38 particles with the Gaussian core exp(−4r²) in a periodic 3D cell

38 identical classical particles lie in a periodic cell of volume 38, which is a cube. They and their images interact by v(r) = exp(−4r²). Enclose e₀, the least value of the energy per particle e.

Bounds are rounded outwards (lower ones down, upper ones up). Gaps come from the printed bounds.

The edges are 3.362, 3.362, 3.362, and the wave exp(2πik·x) with indices (n₁ n₂ n₃) has k² = q/11.303, where q = n₁² + n₂² + n₃². Take Ewald's split v = s + w with s = v and w = 0, as this Gaussian is narrow, and let a hat denote the Fourier transform. Then e = b + ½ Σ s(r) + ½ Σ m ŵ(k). The first sum is over a particle's partners and images, averaged over particles, and the second over k ≠ 0, with m = |Σ exp(2πik·x)|²/1444. The constant is b = [ŵ(0) − w(0)]/2 = 0. Both sums are nonnegative, so e₀ ≥ 0.

A Bravais lattice fits if its reciprocal basis has integer indices with determinant ±38. The best found are:
basis | q | first three r (partners) | ½ Σ s | e, at most
(2 2 −2) (2 −1 3) (3 −2 −1) | 12, 14, 14 | 1.091 (6), 1.157 (6), 1.59 (6) | 0.04003 | 0.0401
(3 −2 0) (0 3 −2) (2 2 2) | 13, 13, 12 | 1.02 (2), 1.091 (6), 1.279 (4) | 0.04443 | 0.0445
(1 −1 −3) (3 −2 0) (2 3 1) | 11, 13, 14 | 0.961 (2), 1.039 (2), 1.187 (2) | 0.0492 | 0.0492
(3 −1 0) (0 3 −2) (1 3 2) | 10, 13, 14 | 0.973 (2), 1.047 (2), 1.109 (2) | 0.0510 | 0.0510
None of 304 numerical descents beats the first.

Following Delsarte and Yudin, move a function g(x) = Σ g_k cos(2πk·x)/38 from the first sum to the second. Both stay nonnegative if g lies below s summed over images and g_k ≥ −ŵ(k), and the bound rises by [g₀ − g(0)]/2. Linear programs find g, and Taylor bounds on boxes prove the inequality. Gaps are relative to the 0.0401 between b and the upper bound. The relaxed (dual) optimum can give an unused wave an impossible m ≤ −0.002, and the first with k² < 5.5 is named.
q up to | waves | lower bound | gap | violated | seconds
4 | 32 | 0.0044 | 89% | m(2 1 0) = −0.34 | 0.2
8 | 92 | 0.0271 | 32% | m(2 2 1) = −0.20 | 0.4
13 | 202 | 0.0361 | 10% | m(4 1 1) = −0.12 | 0.5
27 | 618 | 0.0369 | 8.0% | m(4 3 2) = −0.021 | 1.2
41 | 1140 | 0.0374 | 6.7% | m(5 3 3) = −0.031 | 5.7
54 | 1742 | 0.0374 | 6.7% | m(7 2 2) = −0.036 | 12
So 0.0374 ≤ e₀ ≤ 0.0401.

Some waves of the best certificate, with m averaged over those related by symmetry (uncertified; 0 means zero within the solvers' tolerance):
indices | number | q | k | g_k | m, relaxed | m, trial
(1 0 0) | 6 | 1 | 0.297 | 0.197 | 0 | 0
(1 1 0) | 12 | 2 | 0.421 | 0.144 | 0 | 0
(1 1 1) | 8 | 3 | 0.515 | 0.103 | 0 | 0
(2 0 0) | 6 | 4 | 0.595 | 0.0739 | 0 | 0
(2 1 0) | 24 | 5 | 0.665 | 0.0505 | 0 | 0
(2 1 1) | 24 | 6 | 0.729 | 0.0335 | 0 | 0
(2 2 0) | 12 | 8 | 0.841 | 0.0136 | 0 | 0
(2 2 1) | 24 | 9 | 0.892 | 0.00806 | 0 | 0
(3 0 0) | 6 | 9 | 0.892 | 0.00827 | 0 | 0
(3 1 0) | 24 | 10 | 0.941 | 0.00424 | 0 | 0
(3 1 1) | 24 | 11 | 0.987 | 0.0020 | 0 | 0
(2 2 2) | 8 | 12 | 1.030 | 0.00081 | 0 | 0.25
(3 2 0) | 24 | 13 | 1.072 | 0 | 0.011 | 0
(3 2 1) | 48 | 14 | 1.113 | 0 | 0.18 | 0.13
(4 0 0) | 6 | 16 | 1.190 | 0 | 0.27 | 0
(3 2 2) | 24 | 17 | 1.226 | 0 | 0.037 | 0
(4 1 0) | 24 | 17 | 1.226 | 0 | 0.065 | 0
(3 3 0) | 12 | 18 | 1.262 | 0 | 0.065 | 0
(4 1 1) | 24 | 18 | 1.262 | 0.00016 | 0 | 0.25
(3 3 1) | 24 | 19 | 1.297 | 0.00023 | 0 | 0
Over all waves, and from unrounded values, the trial's ½ Σ (ŵ + g_k) m is 67% of the gap, with 32% from (2 2 2), and its pairs' s − g is the rest.

The infinite fcc crystal has e = 0.0390. That lies within the enclosure, so no frustration is proved.